Building Bazley's bound for ¹Σ⁺, ³Σ⁺ and ³Π in OB¹¹⁺ at R = 0.5 bohr

Two electrons move in the continuum around fixed nuclei: O and B are a distance R apart, where R = 0.5. In atomic units Ĥ = h₁ + h₂ + 1/r₁₂, with h = −∇²/2 − 8/r_O − 5/r_B. Energies omit the nuclear repulsion, 40/0.5 = 80. The point group is C∞v, of whose rotations about the z axis only multiples of 45° are used to sort the states. In each of the sectors ¹Σ⁺ (totally symmetric), ³Σ⁺ and ³Π (transforming like x), the levels are E₀ ≤ E₁ ≤ …, with each multiplet counted once. Which configurations carry the lower bound on E₀?

Bounds are rounded outwards (lower ones down, upper ones up). Gaps and percentages come from the printed numbers.

The states of h below −6.6 are counted by the eigenvalues above 1 of its Birman–Schwinger kernel. Expanding that in 1300 Sturmians, with a bound on the rest, shows that eigenvalue number 15 is at most 0.959, so there are only 14: 6×σ + 3×π + δ. Gaussian orbitals |i⟩ approximate those, and 3×σ + 2×π more, marked °, allow for correlation. Bounds on their residuals prove h ≥ Σ eᵢ|i⟩⟨i| − 6.6(1 − P), where P projects on all 21. These are the main ones used below, with their radius about the centre of charge, their mean inverse distance from each kind of centre (which shows where they sit) and their e:

orbital | √⟨r²⟩ | ⟨1/r_O⟩ | ⟨1/r_B⟩ | e
1σ | 0.276 | 7.79 | 2.21 | −42.362
2σ | 0.406 | 2.61 | 5.34 | −26.507
1π | 0.554 | 2.29 | 1.89 | −16.228
3σ | 0.752 | 2.19 | 1.31 | −13.869
4σ | 0.70 | 1.96 | 2.07 | −11.094
5σ | 0.98 | 1.29 | 1.70 | −10.221
2π | 0.85 | 1.48 | 1.53 | −9.678
3π | 1.2 | 1.14 | 1.01 | −7.884
6σ | 1.5 | 1.08 | 0.78 | −6.982
7σ° | 0.61 | 3.78 | 3.93 | −4.649
4π° | 0.69 | 2.51 | 2.67 | −3.207
8σ° | 0.71 | 3.02 | 4.22 | −3.010
5π° | 0.80 | 3.16 | 1.87 | −1.623
9σ° | 0.79 | 6.08 | 1.87 | 0.583

Without repulsion a configuration has its bare energy, the sum of its e. A state with an electron outside P is only known to lie above −42.362 − 6.6 = −48.962, a ceiling on every bound from these orbitals. Bazley's projection restores part of the repulsion: by Cauchy–Schwarz, 1/r₁₂ is at least the operator that is (Q r₁₂ Q)⁻¹ on a set Q of configurations and 0 elsewhere, so that replacement lowers every level. A bound is set either by an eigenvalue of the matrix inside Q or by something left outside. Q starts from the lowest configuration. Each later step adds the lowest one outside if that holds the bound down, and otherwise the one that gains most at that step. The first few give a certificate: with their bare energies D on a diagonal and a rounded matrix M ≥ Q r₁₂ Q, completing squares in D + M⁻¹ − x leaves as many negative ones as there are eigenvalues below x. That is done with the exact M⁻¹ and shown rounded, without terms under 0.0005, and rounding M and x can leave it a little below the table's row for the same configurations. The conclusions use each table's last row, and not these short certificates.

¹Σ⁺ has 9·10/2 (σ⊗σ) + 5·6/2 (π⊗π) + 1·2/2 (δ⊗δ) = 61 configurations. From above, 256 correlated Gaussians give −80.0480, which leaves 4.6760 to recover from bare (1σ)².

added to Q | its bare energy | bound set by | E₀ ≥ | recovered
(1σ)² | −42.362 − 42.362 = −84.724 | Q's matrix | −81.205 | 75.3%
1σ 2σ | −42.362 − 26.507 = −68.869 | Q's matrix | −81.095 | 77.6%
1σ 3σ | −42.362 − 13.869 = −56.231 | Q's matrix | −81.015 | 79.3%
1σ 9σ° | −42.362 + 0.583 = −41.779 | Q's matrix | −80.923 | 81.3%
1σ 6σ | −42.362 − 6.982 = −49.344 | Q's matrix | −80.841 | 83.0%
1σ 8σ° | −42.362 − 3.010 = −45.372 | Q's matrix | −80.810 | 83.7%
1σ 5σ | −42.362 − 10.221 = −52.583 | Q's matrix | −80.766 | 84.6%
all 61 |  | Q's matrix | −80.514 | 90.0%

For the first three, with x = −81.039:

rows of M | rows of M⁻¹, to four decimals | diagonal of D + M⁻¹ − x
0.286  −0.071  −0.070 | 3.7091  0.5038  0.3577 | 0.0241
−0.071  0.495  0.039 | 0.5038  2.0979  −0.0694 | 14.2679
−0.070  0.039  0.671 | 0.3577  −0.0694  1.5317 | 26.3397

The quadratic form is about 26.340(v₃ + 0.014v₁ − 0.003v₂)² + 14.268(v₂ + 0.035v₁)² + 0.0014v₁². Outside Q nothing is below 1σ 4σ at −53.456, so E₀ ≥ −81.039, against the table's −81.015.

³Σ⁺ has 9·8/2 (σ⊗σ) + 5·4/2 (π⊗π) = 46 configurations. From above, 256 correlated Gaussians give −66.8486, which leaves 2.0204 to recover from bare 1σ 2σ.

added to Q | its bare energy | bound set by | E₀ ≥ | recovered
1σ 2σ | −42.362 − 26.507 = −68.869 | Q's matrix | −67.074 | 88.8%
1σ 5σ | −42.362 − 10.221 = −52.583 | Q's matrix | −67.053 | 89.9%
1σ 8σ° | −42.362 − 3.010 = −45.372 | Q's matrix | −67.017 | 91.7%
2σ 7σ° | −26.507 − 4.649 = −31.156 | Q's matrix | −67.000 | 92.5%
2σ 4σ | −26.507 − 11.094 = −37.601 | Q's matrix | −66.982 | 93.4%
2σ 3σ | −26.507 − 13.869 = −40.376 | Q's matrix | −66.966 | 94.2%
1σ 4σ | −42.362 − 11.094 = −53.456 | Q's matrix | −66.954 | 94.8%
all 46 |  | Q's matrix | −66.889 | 98.0%

For the first three, with x = −67.021:

rows of M | rows of M⁻¹, to four decimals | diagonal of D + M⁻¹ − x
0.558  −0.083  −0.068 | 1.8545  0.2109  0.2542 | 0.0065
−0.083  1.013  −0.235 | 0.2109  1.0957  0.3934 | 15.5337
−0.068  −0.235  0.691 | 0.2542  0.3934  1.6060 | 23.2550

The quadratic form is about 23.255(v₃ + 0.011v₁ + 0.017v₂)² + 15.527(v₂ + 0.013v₁)² + 0.0009v₁². Outside Q nothing is below 1σ 3σ at −56.231, so E₀ ≥ −67.021, against the table's −67.017.

³Π has 9·5 (σ⊗π) + 5·1 (π⊗δ) = 50 configurations. From above, 256 correlated Gaussians give −56.6015, which leaves 1.9885 to recover from bare 1σ 1π.

added to Q | its bare energy | bound set by | E₀ ≥ | recovered
1σ 1π | −42.362 − 16.228 = −58.590 | Q's matrix | −56.877 | 86.1%
1σ 3π | −42.362 − 7.884 = −50.246 | Q's matrix | −56.829 | 88.6%
1σ 5π° | −42.362 − 1.623 = −43.985 | Q's matrix | −56.768 | 91.6%
1π 3σ | −16.228 − 13.869 = −30.097 | Q's matrix | −56.752 | 92.4%
1σ 2π | −42.362 − 9.678 = −52.040 | Q's matrix | −56.737 | 93.2%
1σ 4π° | −42.362 − 3.207 = −45.569 | Q's matrix | −56.730 | 93.5%
1π 9σ° | −16.228 + 0.583 = −15.645 | Q's matrix | −56.724 | 93.8%
all 50 |  | Q's matrix | −56.659 | 97.1%

For the first three, with x = −56.772:

rows of M | rows of M⁻¹, to four decimals | diagonal of D + M⁻¹ − x
0.585  −0.144  −0.083 | 1.8406  0.3208  0.3680 | 0.0226
−0.144  1.167  −0.297 | 0.3208  1.0210  0.4894 | 7.5470
−0.083  −0.297  0.674 | 0.3680  0.4894  1.7447 | 14.5317

The quadratic form is about 14.532(v₃ + 0.025v₁ + 0.034v₂)² + 7.531(v₂ + 0.041v₁)² + 0.0006v₁². Outside Q nothing is below 1σ 2π at −52.040, so E₀ ≥ −56.772, against the table's −56.768.

Taking out of the full Q every configuration with an orbital of one symmetry lowers the bounds by:

orbitals | ¹Σ⁺ | ³Σ⁺ | ³Π
σ | 4.210 (to bare (1σ)²) | 1.980 (to bare 1σ 2σ) | 1.931 (to bare 1σ 1π)
π | 0.099 | 0.012 | 1.931 (to bare 1σ 1π)
δ | under 0.001 | unused | 0.006

The full bounds took 9.8 s. In the vector that attains each (uncertified), the slack comes from the projected repulsion and from replacing h by e. Those two parts reach from the unrounded bound up to that vector's own true energy, and so need not add up to the gap to the Gaussians' upper bound. That gap is also given relative to the ionization energy (the ion's ground energy, from a separate trial function, less this level's upper bound: −42.356 + 80.048 = 37.692 for ¹Σ⁺, −42.356 + 66.848 = 24.492 for ³Σ⁺, −42.356 + 56.601 = 14.245 for ³Π).

sector | leading weights | true − projected repulsion | ⟨h₁ + h₂⟩ − bare | gap
¹Σ⁺ | (1σ)² 0.996, 1σ 2σ 0.0024, 1σ 3σ 0.00061 | 4.5876 − 4.1175 = 0.4701 | 0.0207 | 0.4660 (1.2%)
³Σ⁺ | 1σ 2σ 0.999, 1σ 5σ 0.00019, 1σ 4σ 0.00018 | 1.9890 − 1.9630 = 0.0260 | 0.0164 | 0.0404 (0.16%)
³Π | 1σ 1π 0.995, 1σ 3π 0.0020, 1σ 2π 0.0010 | 1.9397 − 1.8897 = 0.0500 | 0.0163 | 0.0575 (0.40%)